Which occupied and virtual blocks of T1 and T2 matter: 8 electrons in 7 orbitals of dichlorosilylene with its Cl1–Si–Cl3 angle at 145°

Dichlorosilylene (Cl₂Si, SMILES Cl[Si]Cl, with its heavy atoms numbered from the left), with its Cl1–Si–Cl3 angle set to 145°. It lies in the yz plane. Bond lengths in Å: Cl1–Si, Si–Cl3 2.05. We keep 8 electrons in 7 localized RHF/cc-pVDZ orbitals, and freeze the other 40. Filled in the mean field: 1 = σ(Si–Cl3), 2 = s(Si), 3 = px(Cl3), 4 = p(Cl3). Empty: 5 = px(Si), 6 = σ*(Cl1–Si), 7 = σ*(Si–Cl3).

H = Σ h_pq E_pq + ½ Σ (pq|rs)(E_pq E_rs − δ_qr E_ps), where E_pq = a_p†a_q + b_p†b_q, and a and b annihilate up and down electrons. Our bounds are for this finite model, defined by these rounded integrals, with h_pq = h_qp, (pq|rs) = (qp|rs) = (rs|pq) and all others zero. Repulsion integrals under 8 were replaced by their mean field. All energies are in millihartree.
h11 = −3727, h22 = −2438, h33 = −3193, h44 = −3212, h55 = −2160, h66 = −1866, h77 = −2362, h12 = −249, h14 = 66, h17 = 314, h24 = 63, h26 = −141, h27 = −278, h35 = 180, h46 = −136, h67 = 86
(11|11) = 618, (11|22) = 295, (11|33) = 460, (11|44) = 462, (11|55) = 296, (11|66) = 278, (11|77) = 396, (22|22) = 445, (22|33) = 232, (22|44) = 230, (22|55) = 364, (22|66) = 338, (22|77) = 338, (33|33) = 494, (33|44) = 448, (33|55) = 251, (33|66) = 225, (33|77) = 312, (44|44) = 510, (44|55) = 239, (44|66) = 229, (44|77) = 312, (55|55) = 354, (55|66) = 314, (55|77) = 314, (66|66) = 358, (66|77) = 308, (77|77) = 358
(12|12) = 13, (13|13) = 50, (14|14) = 49, (17|17) = 73, (25|25) = 78, (26|26) = 49, (27|27) = 49, (34|34) = 27, (35|35) = 28, (37|37) = 12, (46|46) = 17, (47|47) = 12, (56|56) = 19, (57|57) = 19, (67|67) = 20
(11|12) = 34, (11|14) = −8, (11|17) = −78, (11|24) = −10, (11|26) = 19, (11|27) = 62, (11|35) = −30, (11|46) = 23, (22|14) = −18, (22|17) = 49, (22|26) = 21, (22|27) = −21, (22|35) = 34, (22|46) = −24, (22|67) = 15, (33|12) = 15, (33|17) = −83, (33|26) = 18, (33|27) = 44, (33|35) = −62, (33|46) = 40, (44|12) = 14, (44|14) = −8, (44|17) = −87, (44|26) = 23, (44|27) = 43, (44|35) = −54, (44|46) = 50, (55|12) = 9, (55|14) = −8, (55|17) = 32, (55|26) = −9, (55|27) = 9, (55|35) = 28, (55|46) = −16, (66|12) = 9, (66|14) = −8, (66|17) = 35, (66|26) = −20, (66|35) = 22, (66|46) = −22, (77|12) = 16, (77|27) = 20
(12|27) = 22, (13|25) = 15, (13|37) = −13, (13|57) = 16, (14|26) = −13, (14|47) = −15, (14|67) = −13, (17|26) = −8, (17|35) = 33, (17|46) = −25, (23|25) = 17, (24|26) = −9, (25|37) = 8, (25|56) = −13, (25|57) = 13, (26|67) = 11, (27|67) = −11, (35|46) = −17

We want the energy E of the lowest singlet to within 0.05, using only some blocks of the three-index conditions. A block takes each factor from one class of the mean field's orbitals: occupied (o), {1,2,3,4}; virtual (v), {5,6,7}. The variational 2-RDM (two-electron reduced density matrix) lower bound, or bootstrap, is a semidefinite program. Its unknowns are the one- and two-body moments (expectation values), and it minimizes ⟨H⟩ under conditions that the true state meets. The moments that it finds, the minimizer, need not be those of any state. They can be taken real, and averaged over spin rotations and the changes of orbitals' signs that leave H unchanged. We start with the sum rules ⟨N⟩ = 8, ⟨E_pq N⟩ = 8⟨E_pq⟩ and ⟨S²⟩ = 0, and with ⟨O†O⟩ ≥ 0 for every O that removes two electrons (the P condition), adds two (Q) or moves one (G). At each step we try further conditions, shortlist them, and from that list keep the cheapest that meets the target, or else the cheapest that gains at least two thirds as much as the best. A new block can be a matrix of its own, or share one with other blocks, which adds the entries between them. If it joins the last matrix that we kept, we count only the rise in cost.

For orbital 1, say, α1 = a1†a1, β1 = b1†b1, α1′ = 1 − α1, n1 = E11, m1 = 2 − n1, S1 is its spin, and z1 and d1 project on zero and double occupation. A configuration lists the number of electrons in each orbital. The upper bound comes from a trial state, here the lowest singlet eigenvector, at −14872.072. Its main configurations, with their weights rounded down, are 2222000 95.7%, 2022200 2.0%, 1212101 0.33%, 2022002 0.28%, 2022020 0.25%, 0222002 0.21%. Numbers are computed in floating point unless they are called proved. Proved bounds are rounded outwards. Unproved energies and gains can be off by 1 in their last digit, as we round them so that they add up. Working uses the printed numbers, an expectation value given without working uses the unrounded moments, and a 0 may be a small number rounded.

Step 1. P, Q and G give −14873.913, which leaves a gap of 1.841. We show a few of the moments, rounded, in units of 10⁻⁴. We mostly pick ones that differ a lot from the trial state's, or that a test below depends on.
moment | meaning | trial state | minimizer
m1n7 | holes in σ(Si–Cl3) times electrons in σ*(Si–Cl3) | 151 | 187
m2m3 | holes in s(Si) times holes in px(Cl3) | 11 | 99
m2m4 | holes in s(Si) times holes in p(Cl3) | 7 | 72
m2n7 | holes in s(Si) times electrons in σ*(Si–Cl3) | 151 | 228
n5n7 | electrons in px(Si) times electrons in σ*(Si–Cl3) | 52 | 135
E62² | a pair from s(Si) to σ*(Cl1–Si) | −1001 | −1158
E71² | a pair from σ(Si–Cl3) to σ*(Si–Cl3) | −921 | −1066
Against the trial state, the minimizer changes the terms of H that move no electrons by +3.56. Among the others, it saves most on moving a pair from σ(Si–Cl3) to σ*(Si–Cl3) (−1.06), then a pair from s(Si) to σ*(Cl1–Si) (−0.77), then a pair from s(Si) to σ*(Si–Cl3) (−0.62).
With K = n5 + n6 + n7 electrons excited, ⟨K(K − 1)⟩/⟨K⟩ would be 1 for double excitations alone. It is 1.00 in the trial state and 1.40 in the minimizer, whose excitations come in larger bunches.

To find the numbered tests, we scan thousands of simple three-index inequalities at the minimizer, and pick a few that it breaks, favouring short ones with a large estimated gain.

Erdahl's T1 condition is ⟨O†O + OO†⟩ ≥ 0 for any sum O of products of three annihilators. The three-body terms cancel.
(1) This tests the amplitude for moving two electrons from px(Cl3) and px(Si) to s(Si) and σ*(Si–Cl3) with the T1 operators u = a1a2a7, v = a1a2a6 and w = a1a3a5, writing (u,v) for ⟨u†v + vu†⟩.
(u,u) = ⟨α1α2α7 + α1′α2′α7′⟩ = ⟨½ n7 + ¼ m1m2 − ¼ m1n7 − ¼ m2n7 + ⅓ S1·S2 + ⅓ S1·S7 + ⅓ S2·S7⟩ = ½(207) + ¼(76) − ¼(187) − ¼(228) + ⅓(−17) + ⅓(−33) + ⅓(−9) ≈ −0.9, which is already impossible
(v,v) = ⟨α1α2α6 + α1′α2′α6′⟩ = ⟨½ n6 + ¼ m1m2 − ¼ m1n6 − ¼ m2n6 + ⅓ S1·S2 + ⅓ S1·S6 + ⅓ S2·S6⟩ = ½(122) + ¼(76) − ¼(36) − ¼(183) + ⅓(−17) + ⅓(−4) + ⅓(−4) ≈ 16.9
(w,w) = ⟨α1α3α5 + α1′α3′α5′⟩ = ⟨½ n5 + ¼ m1m3 − ¼ m1n5 − ¼ m3n5 + ⅓ S1·S3 + ⅓ S1·S5 + ⅓ S3·S5⟩ = ½(602) + ¼(36) − ¼(102) − ¼(171) + ⅓(1) + ⅓(0) + ⅓(−48) ≈ 226
(u,v) = ⟨a7†a6 − a7†a6α1′ − a7†a6α2′⟩ = ⟨½ E76 − ⅙ E76m1 − ⅙ E76m2 − ⅙ E71E16 − ⅙ E72E26⟩ = ½(−48) − ⅙(−13) − ⅙(−56) − ⅙(−12) − ⅙(−34) ≈ −4.8
(u,w) = ⟨a2†a7†a5a3⟩ = ⟨⅙ E23E75 − ⅙ E73E25⟩ = ⅙(12) − ⅙(147) = −22.5
(v,w) = ⟨a2†a6†a5a3⟩ = ⟨⅙ E23E65 − ⅙ E63E25⟩ = ⅙(−17) − ⅙(−2) = −2.5
For O = 10u + 2v + w, (O,O) = 100(−0.9) + 4(16.9) + 226 + 40(−4.8) + 20(−22.5) + 4(−2.5) ≈ −448, which is impossible. The trial state gives 236.

T2 is like T1, but for products of a creator followed by two annihilators.
(2) This tests the amplitude for moving a pair from s(Si) to σ*(Cl1–Si) with the T2 operators u = b2†a4a6, v = b6†a4a6 and w = b6†a2a4.
(u,u) = ⟨β2′α4α6 + β2α4′α6′⟩ = ⟨½ m4 − ¼ m2m4 + ¼ m2n6 − ¼ m4n6 + ⅓ S2·S4 + ⅓ S2·S6 + ⅓ S4·S6⟩ = ½(64) − ¼(72) + ¼(183) − ¼(76) + ⅓(−4) + ⅓(−4) + ⅓(−25) = 29.75
(v,v) = ⟨α4α6β6′ + α4′α6′β6⟩ = ⟨½ n6 − d6 + ⅔ S4·S6⟩ = ½(122) − 41 + ⅔(−25) ≈ 3.3
(w,w) = ⟨α2α4β6′ + α2′α4′β6⟩ = ⟨1 − ½ m2 − ½ m4 − ½ n6 + ¼ m2m4 + ¼ m2n6 + ¼ m4n6 + ⅓ S2·S4 + ⅓ S2·S6 + ⅓ S4·S6⟩ = 10000 − ½(610) − ½(64) − ½(122) + ¼(72) + ¼(183) + ¼(76) + ⅓(−4) + ⅓(−4) + ⅓(−25) ≈ 9674
(u,v) = ⟨b6†b2α4′ − b6†b2α6⟩ = ⟨−½ E62n6 + ⅓ E62m4 − ⅙ E64E42⟩ = −½(21) + ⅓(11) − ⅙(4) = −7.5
(u,w) = ⟨a6†b6†b2a2⟩ = ⟨½ E62²⟩ = ½(−1158) = −579
(v,w) = ⟨−a6†a2 + a6†a2α4′ + a6†a2β6⟩ = ⟨−½ E62 + ½ E62n6 + ⅙ E62m4 + ⅙ E64E42⟩ = −½(−313) + ½(21) + ⅙(11) + ⅙(4) = 169.5
For O = 15u − 8v + w, (O,O) = 225(29.75) + 64(3.3) + 9674 − 240(−7.5) + 30(−579) − 16(169.5) ≈ −1703, which is impossible. The trial state gives 1138.

A condition's cost is its number of Lagrange multipliers: one for an equation or inequality, and r(r + 1)/2 for each spin block with r rows, which makes 3724 for P, Q and G. Its least eigenvalue is that of its matrix at the current minimizer, in the moments' units, with a row for each distinct product of operators. Its gain is the rise in the bound when we add it and solve again.
condition | cost | least eigenvalue | gain
T1 on ooo | 220 | 9602 | 0.000
T1 on oov | 1347 | −10 | 0.089
T1 on ovv | 744 | −8.8 | 0.036
T1 on vvv | 37 | 9593 | 0.000
T2 on o†oo | 2380 | 2.6 | 0.000
T2 on o†ov | 5832 | −6.5 | 0.043
T2 on o†vv | 744 | 9589 | 0.000
T2 on v†oo | 1347 | 9595 | 0.000
T2 on v†ov | 3294 | −8.1 | 0.086
T2 on v†vv | 423 | 9.1 | 0.000
We keep T1 on oov, and the gap falls to 1.752.

Step 2.
moment | meaning | trial state | minimizer
n5 | electrons in px(Si) | 541 | 606
m1m2 | holes in σ(Si–Cl3) times holes in s(Si) | 24 | 81
m2m3 | holes in s(Si) times holes in px(Cl3) | 11 | 84
m4n6 | holes in p(Cl3) times electrons in σ*(Cl1–Si) | 44 | 70
E71² | a pair from σ(Si–Cl3) to σ*(Si–Cl3) | −921 | −1055
⟨K(K − 1)⟩/⟨K⟩ is 1.36, against 1.00 in the trial state.

(3) This tests the amplitude for moving a pair from s(Si) to σ*(Si–Cl3) with the T2 operators u = b2†a1a7, v = b2†a1a2 and w = b7†a1a2.
(u,u) = ⟨α1β2′α7 + α1′β2α7′⟩ = ⟨½ m1 − ¼ m1m2 − ¼ m1n7 + ¼ m2n7 + ⅓ S1·S2 + ⅓ S1·S7 + ⅓ S2·S7⟩ = 35
(v,v) = ⟨α1α2β2′ + α1′α2′β2⟩ = ⟨½ m2 − z2 + ⅔ S1·S2⟩ = 15
(w,w) = ⟨α1α2β7′ + α1′α2′β7⟩ = ⟨1 − ½ m1 − ½ m2 − ½ n7 + ¼ m1m2 + ¼ m1n7 + ¼ m2n7 + ⅓ S1·S2 + ⅓ S1·S7 + ⅓ S2·S7⟩ = 9622
(u,v) = ⟨−a7†a2α1′ + a7†a2β2′⟩ = ⟨½ E72m2 − ⅙ E72m1 − ⅙ E71E12⟩ = −23
(u,w) = ⟨−a7†b7†b2a2⟩ = ⟨−½ E72²⟩ = 585
(v,w) = ⟨−b7†b2 + b7†b2α1′ + b7†b2α2′⟩ = ⟨−½ E72 + ½ E72m2 + ⅓ E72m1 − ⅙ E71E12⟩ = −223
For O = 20u + 12v − w, (O,O) = 400(35) + 144(15) + 9622 + 480(−23) − 40(585) − 24(−223) = −3306, which is impossible. The trial state gives 1560.

(4) This tests the amplitude for moving a pair from s(Si) to σ*(Cl1–Si) with the T1 operators u = a4a6b6, v = a2a6b6 and w = a2b2a4.
(u,u) = ⟨α4α6β6 + α4′α6′β6′⟩ = ⟨½ m4 + d6 − ½ m4n6⟩ = ½(61) + 38 − ½(70) = 33.5
(v,v) = ⟨α2α6β6 + α2′α6′β6′⟩ = ⟨½ m2 + d6 − ½ m2n6⟩ = ½(615) + 38 − ½(173) = 259
(w,w) = ⟨α2β2α4 + α2′β2′α4′⟩ = ⟨1 − m2 − ½ m4 + z2 + ½ m2m4⟩ = 10000 − 615 − ½(61) + 281 + ½(58) = 9664.5
(u,v) = ⟨−a4†a2 + a4†a2α6 + a4†a2β6⟩ = ⟨−½ E42 + ½ E42n6⟩ = −½(−59) + ½(6) = 32.5
(u,w) = ⟨a6†b6†b2a2⟩ = ⟨½ E62²⟩ = ½(−1134) = −567
(v,w) = ⟨−a6†b6†b2a4⟩ = ⟨−½ E62E64⟩ = −½(70) = −35
For O = 17u − 2v + w, (O,O) = 289(33.5) + 4(259) + 9664.5 − 68(32.5) + 34(−567) − 4(−35) = −966, which is impossible. The trial state gives 1028.

From here on we list a block on its own only if its least eigenvalue is negative, and among the six lowest for single blocks. We try only a few shared matrices: up to five that add a block to the last matrix that we kept and, from step 3, up to two that pair new blocks of the other type, T1 or T2. Where there are more to choose from, we compare their least eigenvalues, and favour low ones. We solve with 12 conditions, and list 6.
condition | cost | least eigenvalue | gain
T1 on ovv | 744 | −6.9 | 0.031
T2 on o†ov | 5832 | −3.4 | 0.016
T2 on v†ov | 3294 | −4.5 | 0.034
T1 on oov and ooo in one matrix | 1252 | −11 | 0.126
T1 on oov and ovv in one matrix | 2688 | −16 | 0.286
T1 on oov and vvv in one matrix | 439 | −26 | 0.421
We keep T1 on oov and vvv in one matrix, and the gap falls to 1.331.

Step 3.
moment | meaning | trial state | minimizer
m3 | holes in px(Cl3) | 90 | 121
n5 | electrons in px(Si) | 541 | 590
m2m3 | holes in s(Si) times holes in px(Cl3) | 11 | 51
E71² | a pair from σ(Si–Cl3) to σ*(Si–Cl3) | −921 | −1018
E53E64 | electrons from px(Cl3) to px(Si) and from p(Cl3) to σ*(Cl1–Si) | 661 | 785
⟨K(K − 1)⟩/⟨K⟩ is 1.17, against 1.00 in the trial state.

We solve with 12 conditions, and list 7.
condition | cost | least eigenvalue | gain
T1 on ovv | 744 | −3.9 | 0.017
T2 on o†ov | 5832 | −1.6 | 0.016
T2 on v†ov | 3294 | −0.90 | 0.002
T1 on oov, vvv and ooo in one matrix | 1416 | −7.6 | 0.188
T1 on oov, vvv and ovv in one matrix | 2988 | −12 | 0.301
T2 on o†ov and v†ov in one matrix | 17766 | −15 | 0.273
T2 on o†ov and v†oo in one matrix | 12651 | −11 | 0.149
We keep T1 on oov, vvv and ovv in one matrix, and the gap falls to 1.030.

Step 4.
moment | meaning | trial state | minimizer
m3 | holes in px(Cl3) | 90 | 106
m4 | holes in p(Cl3) | 46 | 60
n5 | electrons in px(Si) | 541 | 575
E62² | a pair from s(Si) to σ*(Cl1–Si) | −1001 | −1075
E71² | a pair from σ(Si–Cl3) to σ*(Si–Cl3) | −921 | −995
Against the trial state, the minimizer changes the terms of H that move no electrons by +2.54. Among the others, it saves most on moving a pair from σ(Si–Cl3) to σ*(Si–Cl3) (−0.54), then a pair from s(Si) to σ*(Cl1–Si) (−0.36), then a pair from s(Si) to σ*(Si–Cl3) (−0.33).

We solve with 10 conditions, and list 5.
condition | cost | least eigenvalue | gain
T2 on o†ov | 5832 | −0.43 | 0.003
T2 on v†ov | 3294 | −0.84 | 0.004
T1 on oov, vvv, ovv and ooo in one matrix | 2184 | −5.9 | 0.215
T2 on o†ov and v†oo in one matrix | 12651 | −6.0 | 0.110
T2 on o†ov and v†ov in one matrix | 17766 | −4.7 | 0.105
We keep T1 on oov, vvv, ovv and ooo in one matrix, and the gap falls to 0.815.

Step 5.
moment | meaning | trial state | minimizer
m3 | holes in px(Cl3) | 90 | 102
m4 | holes in p(Cl3) | 46 | 57
n5 | electrons in px(Si) | 541 | 568
E62² | a pair from s(Si) to σ*(Cl1–Si) | −1001 | −1075
E71² | a pair from σ(Si–Cl3) to σ*(Si–Cl3) | −921 | −980

We solve with 8 conditions, and list 4.
condition | cost | least eigenvalue | gain
T2 on o†ov | 5832 | −0.11 | 0.000
T2 on v†ov | 3294 | −1.0 | 0.009
T2 on o†ov and v†ov in one matrix | 17766 | −4.6 | 0.077
T2 on o†ov and v†oo in one matrix | 12651 | −4.0 | 0.055
We keep T2 on o†ov and v†oo in one matrix, and the gap falls to 0.760.

Step 6.
moment | meaning | trial state | minimizer
m3 | holes in px(Cl3) | 90 | 101
m4 | holes in p(Cl3) | 46 | 57
n5 | electrons in px(Si) | 541 | 567
E62² | a pair from s(Si) to σ*(Cl1–Si) | −1001 | −1073
E71² | a pair from σ(Si–Cl3) to σ*(Si–Cl3) | −921 | −979

We solve with 8 conditions, and list 5.
condition | cost | least eigenvalue | gain
T2 on v†ov | 3294 | −1.1 | 0.007
T2 on o†ov, v†oo and o†oo in one matrix | 13180 | −3.1 | 0.124
T2 on o†ov, v†oo and o†vv in one matrix | 6720 | −2.1 | 0.021
T2 on o†ov, v†oo and v†ov in one matrix | 16038 | −4.8 | 0.164
T2 on o†ov, v†oo and v†vv in one matrix | 4905 | −2.9 | 0.120
We keep T2 on o†ov, v†oo and v†vv in one matrix, and the gap falls to 0.640.

Step 7.
moment | meaning | trial state | minimizer
m2 | holes in s(Si) | 579 | 597
n5 | electrons in px(Si) | 541 | 566
n7 | electrons in σ*(Si–Cl3) | 188 | 201
E72 | an electron from s(Si) to σ*(Si–Cl3) | 391 | 417
E71² | a pair from σ(Si–Cl3) to σ*(Si–Cl3) | −921 | −972
Against the trial state, the minimizer changes the terms of H that move no electrons by +1.99. Among the others, it saves most on moving a pair from σ(Si–Cl3) to σ*(Si–Cl3) (−0.37), then an electron from s(Si) to σ*(Si–Cl3) (−0.27), then an electron from σ(Si–Cl3) to s(Si) (−0.23).

We solve with 6 conditions, and list 3.
condition | cost | least eigenvalue | gain
T2 on o†ov, v†oo, v†vv and o†oo in one matrix | 15124 | −3.1 | 0.205
T2 on o†ov, v†oo, v†vv and o†vv in one matrix | 7800 | −2.1 | 0.077
T2 on o†ov, v†oo, v†vv and v†ov in one matrix | 18306 | −3.1 | 0.221
We keep T2 on o†ov, v†oo, v†vv and o†oo in one matrix, and the gap falls to 0.435.

We stop here, at our limit of seven steps.

T2′ extends T2 by letting each of its two squares add its own single annihilators, on any of the same orbitals, to O.
These seven additions cost 39638, and fall short of the target. Leaving out each matrix in turn would lose 0.048 and 0.380. For comparison, P, Q and G would leave 0.815 with all of T1 at a cost of 6958, or 0.029 with all of T2′ at a cost of 74781.

For the conditions that we kept, the Lagrange multipliers write H as a constant plus terms with nonnegative expectation values (a sum-of-squares certificate, too long to print). Rounding them and the trial state, checking in exact arithmetic and rounding the result outwards proves −14872.508 ≤ E ≤ −14872.072.
Evaluating the certificate in the trial state shows where the remaining gap is, rounded so as to add up: 0.006 in P, 0.066 in Q, 0.122 in G, 0.058 in T1 on oov, vvv, ovv and ooo in one matrix and 0.183 in T2 on o†ov, v†oo, v†vv and o†oo in one matrix.